A sum of squares for free fermions on the complete bipartite graph of 2 + 3 sites

The c are fermion operators, and n = c†c. There are N particles. Enclose the lowest eigenvalue E₀ of
  (a) H = −4n₁ − 4n₂ − (3c†₁c₃ + 3c†₁c₄ + 3c†₁c₅ + 3c†₂c₃ + 3c†₂c₄ + 3c†₂c₅ + h.c.); N = 2
  (b) H = −3n₁ − 3n₂ − (c†₁c₃ + c†₁c₄ + c†₁c₅ + c†₂c₃ + c†₂c₄ + c†₂c₅ + h.c.); N = 2

Bounds are rounded outwards (lower ones down, upper ones up). Unless stated otherwise, percentages come from the rounded numbers as printed.

(a) The aim is to write the energy as a constant plus squares A†A, whose means cannot be negative. H is unchanged by complex conjugation and the site permutations (3 4 5), (1 2) and (3 4). Average the ground state over the group that these generate, and write ≃ between operators that then have equal means. Then H ≃ −8n₁ − 36c†₁c₃. Take
  A₁ = 2c₁ + 2c₂ − 5c₃ − c₅
    A₁†A₁ = 4n₁ + 4n₂ + 25n₃ + n₅ + (4c†₁c₂ − 10c†₁c₃ − 2c†₁c₅ − 10c†₂c₃ − 2c†₂c₅ + 5c†₃c₅ + h.c.) ≃ 8n₁ + 26n₃ + 8c†₁c₂ − 48c†₁c₃ + 10c†₃c₄
  A₂ = 4c†₁ + 8c†₂ + 3c†₃ + 4c†₄ + 4c†₅
    A₂†A₂ = 121 − 16n₁ − 64n₂ − 9n₃ − 16n₄ − 16n₅ − (32c†₁c₂ + 12c†₁c₃ + 16c†₁c₄ + 16c†₁c₅ + 24c†₂c₃ + 32c†₂c₄ + 32c†₂c₅ + 12c†₃c₄ + 12c†₃c₅ + 16c†₄c₅ + h.c.) ≃ 121 − 80n₁ − 41n₃ − 64c†₁c₂ − 264c†₁c₃ − 80c†₃c₄
  (Σn − 2) ≃ −2 + 2n₁ + 3n₃, whose mean is 0
Let W = 8A₁†A₁ + A₂†A₂ − 64(Σn − 2), and compare it with the energy term by term:
operator | coefficient in W | in 18H
c†₁c₃ | 8·(−48) − 264 = −648 | −648
n₁ | 8·8 − 80 − 64·2 = −144 | −144
c†₁c₂ | 8·8 − 64 = 0 | 0
n₃ | 8·26 − 41 − 64·3 = −25 | 0
c†₃c₄ | 8·10 − 80 = 0 | 0
1 | 121 − 64·(−2) = 249 | 0
So 18H ≃ W − 249 + 25n₃. As ⟨W⟩ ≥ 0 and products of n's have means in [0, 1] and the other terms in [−½, ½], E₀ ≥ −83/6 ≥ −13.8334.

For an upper bound, take the state (unnormalized; a ket lists its sites' occupations, and its own creation operators stand in the order of those sites):
  3|11000⟩ + |10100⟩ + |10010⟩ + |10001⟩ − |01100⟩ − |01010⟩ − |01001⟩ on sites 1, 2, 3, 4 and 5, with ⟨c†₁c₃⟩ = ⟨c†₁c₄⟩ = ⟨c†₁c₅⟩ = ⟨c†₂c₃⟩ = ⟨c†₂c₄⟩ = ⟨c†₂c₅⟩ = 1/5, ⟨n₁⟩ = ⟨n₂⟩ = 4/5
This gives −36·(1/5) = −36/5 from the hopping and −8·(4/5) = −32/5 from the site terms. So ⟨H⟩ = −68/5 = −13.6.

Hence −13.8334 ≤ E₀ ≤ −13.6, a gap of 3.2% of the energy that the trial state gains by hopping (7.2). Numerically (uncertified) E₀ ≈ −13.6158, so the lower bound has 93% of the slack. Of the unrounded lower bound's slack in the ground state, in shares rounded to add up, the squares in turn hold 4%, 17%, and the leftover terms 79%.

(b) Average as before. Then H ≃ −6n₁ − 12c†₁c₃. Take
  A₁ = 5c₁ + 5c₂ − c₄ − 21c₅
    A₁†A₁ = 25n₁ + 25n₂ + n₄ + 441n₅ + (25c†₁c₂ − 5c†₁c₄ − 105c†₁c₅ − 5c†₂c₄ − 105c†₂c₅ + 21c†₄c₅ + h.c.) ≃ 50n₁ + 442n₃ + 50c†₁c₂ − 440c†₁c₃ + 42c†₃c₄
  A₂ = 5c†₁ + 5c†₂ + 2c†₃ + 3c†₄ + 2c†₅
    A₂†A₂ = 67 − 25n₁ − 25n₂ − 4n₃ − 9n₄ − 4n₅ − (25c†₁c₂ + 10c†₁c₃ + 15c†₁c₄ + 10c†₁c₅ + 10c†₂c₃ + 15c†₂c₄ + 10c†₂c₅ + 6c†₃c₄ + 4c†₃c₅ + 6c†₄c₅ + h.c.) ≃ 67 − 50n₁ − 17n₃ − 50c†₁c₂ − 140c†₁c₃ − 32c†₃c₄
  (Σn − 2) ≃ −2 + 2n₁ + 3n₃, whose mean is 0
Let W = A₁†A₁ + A₂†A₂ − 144(Σn − 2):
operator | in W | in 48H
c†₁c₃ | −440 − 140 = −580 | −576
n₁ | 50 − 50 − 144·2 = −288 | −288
c†₁c₂ | 50 − 50 = 0 | 0
n₃ | 442 − 17 − 144·3 = −7 | 0
c†₃c₄ | 42 − 32 = 10 | 0
1 | 67 − 144·(−2) = 355 | 0
So 48H ≃ W − 355 + 7n₃ + 4c†₁c₃ − 10c†₃c₄. Thus E₀ ≥ (−355 − 2 − 5)/48 = −181/24 ≥ −7.5417.

For an upper bound, take the state:
  4|11000⟩ + |10100⟩ + |10010⟩ + |10001⟩ − |01100⟩ − |01010⟩ − |01001⟩ on sites 1, 2, 3, 4 and 5, with ⟨c†₁c₃⟩ = ⟨c†₁c₄⟩ = ⟨c†₁c₅⟩ = ⟨c†₂c₃⟩ = ⟨c†₂c₄⟩ = ⟨c†₂c₅⟩ = 2/11, ⟨n₁⟩ = ⟨n₂⟩ = 19/22
This gives −12·(2/11) = −24/11 from the hopping and −6·(19/22) = −57/11 from the site terms. So ⟨H⟩ = −81/11 ≤ −7.3636.

Hence −7.5417 ≤ E₀ ≤ −7.3636, a gap of 8.2% of the energy that the trial state gains by hopping (2.182). Numerically E₀ ≈ −7.3723, so the lower bound has 95% of the slack. The squares hold under 1%, 8%, and the leftover terms 92%.